The anatomy of a DQG certificate for singlet ZnS at 3 Å, (8e, 8o)

The bond is stretched from 2.05 to 3 Å. H is the Coulomb Hamiltonian of 8 electrons in the 8 natural orbitals of a ¹A₁ CASSCF/cc-pVDZ solution, with 19 inner orbitals (10 a₁, 1 a₂, 4 b₁, 4 b₂) kept full. This finite model is defined by its integrals in double precision, and its lower bounds say nothing about the continuum.

Orbitals (C2v labels; main atomic weights; outer means beyond the valence shells):
1 (a₁): S 3sσ
2 (b₁), 3 (b₂): S 3pπ
4 (a₁): σ; Zn 4s 80%, S 3p 16%
5 (a₁): σ*; S 3p 76%, Zn 4s 15%
6 (a₁): Zn 4pσ
7 (b₁), 8 (b₂): outer S dπ

The determinant Φ with occupations |22220000⟩ lies at −2175.2813 hartree. E is H's lowest singlet eigenvalue, in millihartree (mEh) from there, and −E will be called the correlation energy. Which spin and symmetry blocks of the D, Q and G conditions carry the lower bound, and which squares hold its slack?

Energy bounds are rounded outwards (lower ones down, upper ones up). The gaps and percentages that follow come from the printed numbers, except the channels' shares in Φ and Ψ, which are rounded to add up to 100%.

⟨H⟩ is linear in the one- and two-electron density matrices (the moments), so its minimum under conditions that every state obeys is a lower bound, here certified in interval arithmetic. The minimizing moments are called the optimum. With annihilators a, occupations n = a†a and their total N, ⟨B†B⟩ ≥ 0 for any linear combination B of monomials aa (D), a†a† (Q) or a†a (G). For aaa (T1) or a†aa (T2), the three-electron terms cancel in ⟨B†B + BB†⟩ ≥ 0. T2′ is ⟨B†B + CC†⟩ ≥ 0, where C is of type a†aa and B adds single annihilators to it. The moments are spin-invariant, and obey the sum rules ⟨X(N − 8)⟩ = ⟨XS_z⟩ = 0 for X = 1 or a†a. So the 8 electrons form 10 singlet and 18 triplet pairs, as do the 8 holes. The singlet operators are P(p,q) = (a_p↑a_q↓ + a_q↑a_p↓)/√2, P(p,p) = a_p↑a_p↓ and C(p,q) = (a†_p↑a_q↑ + a†_p↓a_q↓)/√2, and the triplets are represented by R(p,q) = a_p↑a_q↑ and M(p,q) = a†_p↑a_q↓. Each condition thus splits into a singlet and a triplet channel, which are matrices with a row for each operator.

Full CI (492 ¹A₁ functions) gives a state Ψ with the leading weights |22220000⟩ 0.853, |22202000⟩ 0.031, |22022000⟩ 0.030, |20222000⟩ 0.030, |22201100⟩ 0.012, |11221010⟩ 0.0074 and occupations 1.973, 1.916, 1.916, 1.895, 0.226, 0.042, 0.016, 0.016. Another singlet lies only about 11 mEh higher, so an optimum may resemble a mixture of states more than Ψ. Ψ proves E ≤ −77.890 and is numerically exact, so a lower bound's gap to that is its own slack. DQG gives E ≥ −108.6 in 0.1 s, a gap of 30.71 mEh, or 39% of the correlation energy.

The multipliers found write H − L = Σ w B†B, with L the bound and w ≥ 0 in mEh, up to the sum rules and the spin average. So in Φ the squares add up to −L = 108.6 mEh. These are the largest, with the leading terms of each normalized B (all such details are uncertified).
block | terms of B that annihilate Φ | its other terms | w | ⟨B†B⟩ in Φ | product
G singlet A₁ | 0.46 C(2,7) − 0.46 C(3,8) − 0.35 C(5,6) + … | 0.26 C(4,4) + 0.10 C(5,1) − 0.10 C(1,1) + 0.09 C(7,2) − 0.09 C(8,3) + … | 727 | 0.035 | 25.4
G singlet A₁ | 0.40 C(5,6) + 0.38 C(2,7) − 0.38 C(3,8) + … | −0.31 C(4,4) + 0.17 C(1,1) + 0.10 C(5,1) − 0.08 C(5,4) + 0.07 C(7,2) + … | 542 | 0.027 | 14.6
Q singlet A₁ | 0.73 P†(1,1) + 0.35 P†(1,5) + 0.32 P†(2,2) + … | 0.21 P†(5,5) + 0.06 P†(7,7) + 0.06 P†(8,8) + 0.05 P†(6,6) + 0.04 P†(5,6) | 230 | 0.053 | 12.2
Q singlet A₁ | 0.80 P†(4,4) + 0.46 P†(4,5) − 0.26 P†(1,6) + … | 0.14 P†(5,5) − 0.11 P†(5,6) + 0.09 P†(6,6) + … | 176 | 0.042 | 7.39
That is 55% of the sum.

In Ψ they add up to the gap, and the bound would be exact if every B annihilated Ψ. These are the largest there.
block | terms of B that annihilate Φ | its other terms | w | ⟨B†B⟩ in Ψ | product
G singlet A₁ | 0.46 C(2,7) − 0.46 C(3,8) − 0.35 C(5,6) + … | 0.26 C(4,4) + 0.10 C(5,1) − 0.10 C(1,1) + 0.09 C(7,2) − 0.09 C(8,3) + … | 727 | 0.0036 | 2.62
G singlet A₁ | 0.40 C(5,6) + 0.38 C(2,7) − 0.38 C(3,8) + … | −0.31 C(4,4) + 0.17 C(1,1) + 0.10 C(5,1) − 0.08 C(5,4) + 0.07 C(7,2) + … | 542 | 0.0042 | 2.28
G triplet A₁ | 0.53 M(7,7) + 0.53 M(8,8) + 0.35 M(5,6) + … | 0.05 M(5,4) + 0.01 M(6,4) + … | 375 | 0.0056 | 2.10
G triplet A₁ | 0.64 M(2,7) − 0.64 M(3,8) − 0.33 M(1,5) + … | −0.11 M(5,1) − 0.04 M(7,2) + 0.04 M(8,3) − 0.03 M(6,1) − 0.02 M(5,4) | 246 | 0.0067 | 1.65
That is 28% of the sum.

Each channel's share of those two sums, over all its squares before rounding, and the bound without it:
channel | rows | in Φ | in Ψ | E ≥ without it | factor on the gap
D singlet | 36 | 13% | 14% | −120.4 | ×1.38
D triplet | 28 | < 1% | 8% | −113.3 | ×1.15
Q singlet | 36 | 29% | 14% | −140.8 | ×2.05
Q triplet | 28 | < 1% | < 1% | −109.9 | ×1.04
G singlet | 64 | 43% | 35% | −388 | ×10.1
G triplet | 64 | 15% | 29% | −113.4 | ×1.16

Without the G singlet, the optimum violates G, for example on orbitals 2, 3 [S 3pπ] and 7, 8 [outer S dπ]. Take B₁ = a†₈↑a₃↑, B₂ = a†₂↑a₇↑ and B₃ = a†₂↓a₇↓.
rounded mean of | Ψ | optimum
B₁†B₁ = n₃↑(1−n₈↑) = n₃↑ − n₃↑n₈↑ | 0.956 | 0.736
B₂†B₂ = (1−n₂↑)n₇↑ = n₇↑ − n₂↑n₇↑ | 0.006 | 0.039
B₃†B₃ = (1−n₂↓)n₇↓ = n₇↓ − n₂↓n₇↓ | 0.006 | 0.039
B₁†B₂ = a†₃↑a₈↑a†₂↑a₇↑ = a†₂↑a†₃↑a₈↑a₇↑ | 0.016 | 0.154
B₁†B₃ = a†₃↑a₈↑a†₂↓a₇↓ = a†₂↓a†₃↑a₈↑a₇↓ | 0.027 | 0.153
B₂†B₃ = a†₇↑a₂↑a†₂↓a₇↓ = −a†₂↓a†₇↑a₇↓a₂↑ | 0.003 | −0.002
For B = B₁ − 2B₂ − 2B₃, the last column gives ⟨B†B⟩ = 0.736 + 4×0.039 + 4×0.039 − 4×0.154 − 4×0.153 − 8×0.002 = −0.196, against 0.856 in Ψ.

Without the Q singlet, the optimum violates Q, for example on orbitals 2, 3 [S 3pπ]. Take B₁ = a†₂↑a†₂↓ and B₂ = a†₃↑a†₃↓.
rounded mean of | Ψ | optimum
B₁†B₁ = (1−n₂↑)(1−n₂↓) = 1 − n₂↑ − n₂↓ + n₂↑n₂↓ | 0.036 | −0.038
B₂†B₂ = (1−n₃↑)(1−n₃↓) = 1 − n₃↑ − n₃↓ + n₃↑n₃↓ | 0.036 | −0.038
B₁†B₂ = a₂↓a₂↑a†₃↑a†₃↓ = a†₃↑a†₃↓a₂↓a₂↑ | 0.034 | −0.182
The last column's −0.038 for B₁ is already impossible, and the cross term makes it worse. For B = B₁ + B₂, ⟨B†B⟩ = −0.038 − 0.038 − 2×0.182 = −0.440, against 0.140 in Ψ.

Without the D singlet, the optimum violates D, for example on orbitals 4 [σ], 5 [σ*] and 6 [Zn 4pσ]. Take B₁ = a₄↓a₄↑, B₂ = a₅↓a₅↑ and B₃ = a₆↓a₆↑.
rounded mean of | Ψ | optimum
B₁†B₁ = n₄↑n₄↓ | 0.945 | 0.773
B₂†B₂ = n₅↑n₅↓ | 0.094 | 0.223
B₃†B₃ = n₆↑n₆↓ | 0.008 | 0.025
B₁†B₂ = a†₄↑a†₄↓a₅↓a₅↑ | −0.164 | −0.057
B₁†B₃ = a†₄↑a†₄↓a₆↓a₆↑ | −0.079 | −0.137
B₂†B₃ = a†₅↑a†₅↓a₆↓a₆↑ | 0.016 | −0.036
For B = B₁ + B₂ + 4B₃, the last column gives ⟨B†B⟩ = 0.773 + 0.223 + 16×0.025 − 2×0.057 − 8×0.137 − 8×0.036 = −0.102, against 0.335 in Ψ.

Without the G triplet, the optimum violates G, for example on orbitals 1 [S 3sσ], 2 [S 3pπ], 5 [σ*] and 7 [outer S dπ]. Take B₁ = a†₂↑a₅↓ and B₂ = a†₁↑a₇↓.
rounded mean of | Ψ | optimum
B₁†B₁ = (1−n₂↑)n₅↓ = n₅↓ − n₂↑n₅↓ | 0.0354 | 0.0551
B₂†B₂ = (1−n₁↑)n₇↓ = n₇↓ − n₁↑n₇↓ | 0.0035 | 0.0104
B₁†B₂ = a†₅↓a₂↑a†₁↑a₇↓ = −a†₁↑a†₅↓a₇↓a₂↑ | 0.0105 | 0.0277
In the last column the cross term's size exceeds the Cauchy–Schwarz limit √(0.0551×0.0104) = 0.0239. For B = B₁ − 2B₂, ⟨B†B⟩ = 0.0551 + 4×0.0104 − 4×0.0277 = −0.0141, against 0.0074 in Ψ.

Without the D triplet, the optimum violates D, for example on orbitals 2 [S 3pπ] and 7 [outer S dπ]. For B = a₇↑a₂↑, B†B = n₂↑n₇↑ has the mean 0.002 in Ψ, but −0.006 in that optimum.

Dropping a single symmetry block of G gives these lower bounds, and factors on the gap.
symmetry | rows | singlet | triplet
A₁ | 24 | −368 (×9.45) | −112.2 (×1.12)
A₂ | 8 | −109.6 (×1.03) | −108.7 (×1.00)
B₁ | 16 | −117.3 (×1.28) | −109.8 (×1.04)
B₂ | 16 | −117.3 (×1.28) | −109.8 (×1.04)

Adding three-index channels to DQG, one at a time:
added | rows | E ≥ | gap closed | seconds
T1 doublet | 168 | −93.71 | 48% | 0.2
T1 quartet | 56 | −101.9 | 22% | 0.1
T2′ doublet | 520 | −78.736 | 97% | 1
T2′ quartet | 224 | −93.97 | 48% | 0.2
all four | 968 | −78.561 | 98% | 1.5